Delsarte–Yudin and Cohn–Woo three-point bounds for 61 particles on the sphere S⁶ with the logarithmic repulsion −ln r

N = 61 classical particles lie on the unit sphere in ℝ⁷, and r is the chord between two. The energy E sums −ln r over all 1830 pairs, and E₀ is its minimum.

Bounds are rounded outwards (lower ones down, upper ones up). The percentages that pairs and triples leave or close come from the printed bounds.

With t = x·y = 1 − r²/2, a pair has f(t) = −½ ln(2 − 2t). The zonal polynomials of S⁶ are P₁ = t, P₂ = (7t² − 1)/6, P₃ = (3t³ − t)/2, P₄ = (33t⁴ − 18t² + 1)/16, P₅ = (143t⁵ − 110t³ + 15t)/48, P₆ = (143t⁶ − 143t⁴ + 33t² − 1)/32, … By the addition theorem, each structure factor S_k = 1 + (2/61) Σ_pairs P_k(t) is a sum of squares. For h = Σ c_k P_k,
E = 1860.5 c₀ − 30.5 h(1) + Σ_pairs (f − h) + 30.5 Σ_(k≥1) c_k S_k,
so E₀ ≥ 1860.5 c₀ − 30.5 h(1) if h ≤ f and c₁, c₂, … ≥ 0.

Where should h touch f? The uniform moments are ⟨t^j⟩ = 0, 1/7, 0, 1/21, 0, 5/231, … If S₁ to S_m vanished, a particle's 60 partners would have Σ t^j = 61⟨t^j⟩ − 1 = −1, 54/7, −1, 40/21, −1, 74/231, … up to j = m. Rule m, the Gauss or Radau quadrature for these sums, puts w partners at each root t of a polynomial. As f's derivatives are nonnegative, its Hermite interpolant there is an h ≤ f. Each has c_k ≥ 0, and proves E₀ ≥ 30.5 Σ w f. The last column is the rule's own 1 + Σ w P_(m+1)(t), which no real configuration can make negative. All entries are calculated from the unrounded t and w.
m | polynomial | t (w) | f(t) | lower bound | S_(m+1)
1 | 60t + 1 | −0.017 (60) | −0.3548 | −649.4 | −9.0
2 | (t + 1)(413t − 47) | −1 (7.03), 0.114 (52.97) | −0.6931, −0.2862 | −611.0 | −8.9
3 | 371t² + 42t − 47 | −0.417 (26.68), 0.304 (33.32) | −0.5208, −0.1655 | −592.00 | −1.7
4 | (t + 1)(423t² − 10t − 47) | −1 (1.17), −0.322 (30.19), 0.345 (28.63) | −0.6931, −0.4860, −0.1347 | −590.092 | −0.41
5 | 78t³ + 63t² − 12t − 7 | −0.866 (2.23), −0.294 (30.03), 0.352 (27.73) | −0.6584, −0.4756, −0.1294 | −589.922 | 3.1
At m = 6, the rule has a root outside (−1, 1). Rule 5 has S₇ = 1.4, S₈ = −0.19, S₉ = 0.87, S₁₀ = 1.3, S₁₁ = 1.2. Imposing S_k ≥ 0 up to k = 20 gives −589.919.

For an explicit h of degree 5, round the nodes to −0.85, −0.85, −0.3, −0.3, 0.35, 0.35 (doubled where h is tangent). Calculated unrounded and shown to 6 decimals, f's divided differences are
order 0: −0.654166, −0.654166, −0.477756, −0.477756, −0.131182, −0.131182
order 1: 0.27027, 0.320747, 0.384615, 0.53319, 0.769231
order 2: 0.091775, 0.116125, 0.228577, 0.363139
order 3: 0.044272, 0.09371, 0.20702
order 4: 0.041198, 0.094425
order 5: 0.044356
h = −0.654166 + 0.27027(t + 0.85) + 0.091775(t + 0.85)² + 0.044272(t + 0.85)²(t + 0.3) + 0.041198(t + 0.85)²(t + 0.3)² + 0.044356(t + 0.85)²(t + 0.3)²(t − 0.35)
= −0.346864 + 0.498795t + 0.253381t² + 0.184603t³ + 0.127692t⁴ + 0.044356t⁵
= −0.304586 + 0.56705 P₁ + 0.276884 P₂ + 0.145815 P₃ + 0.061911 P₄ + 0.014889 P₅.
Here f − h = (t + 0.85)²(t + 0.3)²(t − 0.35)² f⁽⁶⁾(ξ)/720 ≥ 0, h(1) = 0.761963 and E₀ ≥ −589.93.

Could real particles follow rule 5? Call its shells A, B, C. The polynomials ℓ_a = Σ ℓ_ak P_k that are 1 on shell a and 0 on the others are 0.0563 − 0.0833 P₁ + 1.2318 P₂, 0.4387 − 1.3897 P₁ − 2.3203 P₂, 0.5049 + 1.473 P₁ + 1.0885 P₂. Sums of their products would be uniform averages, so a pair in shell c, at t, would carry 61 Σ ℓ_ak ℓ_bk P_k(t)/n_k − ℓ_a(1)δ_bc − ℓ_b(1)δ_ac triangles with the other sides a and b, where n_k = 1, 7, 27 counts harmonics. The table uses the unrounded t and ℓ, and takes each triangle on one of its sides.
ab on c | Gram determinant | count
AA on A | −2.545 | 0.157
AB on A | −1.026 | −0.664
AC on A | −0.095 | 1.737
BB on A | −0.073 | 5.779
BC on A | 0.219 | 24.919
CC on A | −0.212 | 1.079
BB on B | 0.689 | 12.534
BC on B | 0.764 | 16.072
CC on B | 0.592 | 9.812
CC on C | 0.715 | 16.022
The count is negative for AB on A. The count is positive, although a negative determinant forbids the triangle, for AA on A, AC on A, BB on A and CC on A.

For three distinct particles x, y, z let u = x·y, v = x·z, p = y·z − uv and q = (1 − u²)(1 − v²). The zonal polynomials of the azimuths about x become Q₀ = 1, Q₁ = p, Q₂ = (6p² − q)/5, Q₃ = (8p³ − 3pq)/5, Q₄ = (80p⁴ − 48p²q + 3q²)/35, Q₅ = (24p⁵ − 20p³q + 3pq²)/7, … Averaged over triples, M_k[i, j] = 59⟨u^i v^j Q_k⟩ + ⟨u^(i+j) (1 − u²)^k⟩ is positive semidefinite, by the same addition theorem, and the Gram determinant requires q ≥ p². A semidefinite program adds this up to total degree D, and interval arithmetic verifies its bound.
D | moments | nearest shells t (w) with w > 0.06, uncertified | lower bound | seconds
10 | 66 | −1 (0.6), −0.92 (0.5), −0.42 (13.9), −0.2 (18), 0.36 (27) | −589.865 | 0.4
12 | 101 | …, −0.93 (0.5), −0.41 (14.4), −0.22 (16.4), 0.16 (2.7), 0.36 (25.3) | −589.829 | 2.3
14 | 146 | …, −0.48 (3.8), −0.34 (20.7), −0.1 (7.2), 0.25 (4.5), 0.37 (22.8) | −589.814 | 12
16 | 203 | …, −0.37 (23.8), −0.12 (4.3), 0.01 (4.8), 0.34 (15.7), 0.39 (10.1) | −589.801 | 11

The best of 1000 numerical descents has, numerically, 13 kinds of site, with t from −1 to 0.514. Its verified energy gives −589.801 ≤ E₀ ≤ −589.616. Random positions average −551.71, so the correlation energy (the amount that the upper bound saves) is 37.91. Pairs alone leave 0.80% of the correlation energy. Triples close 17.8% of that at D = 10, 29.7% at D = 12, 34.7% at D = 14 and 38.9% at D = 16, leaving 0.49%.

At D = 12 the gain over pairs (uncertified) falls to 87% without M₀, 46% without M₁, 49% without M₂ and 72% without M₃. It stays above 95% without any one of q ≥ p², M₄ and M₅. These tests don't cover the other constraints. At D = 16, S₁ to S₉ are 0, 0, 0, 0.00060, 0.015, 3.5, 0.13, 1.2, 0.042 in the relaxed optimum (where 0 means under 10⁻⁴) and 0, 0.00037, 0.0011, 0.047, 0.044, 3.5, 0.066, 1.2, 0.050 in the trial. On the trial, the certificate's slack comes from penalized triangles (30%), M₂ (23%), M₃ (20%), M₄ (17%) and smaller terms (10%). No pair's slack can exceed the gap, so interval bounds on it show that a ground state has every r ≥ 0.25.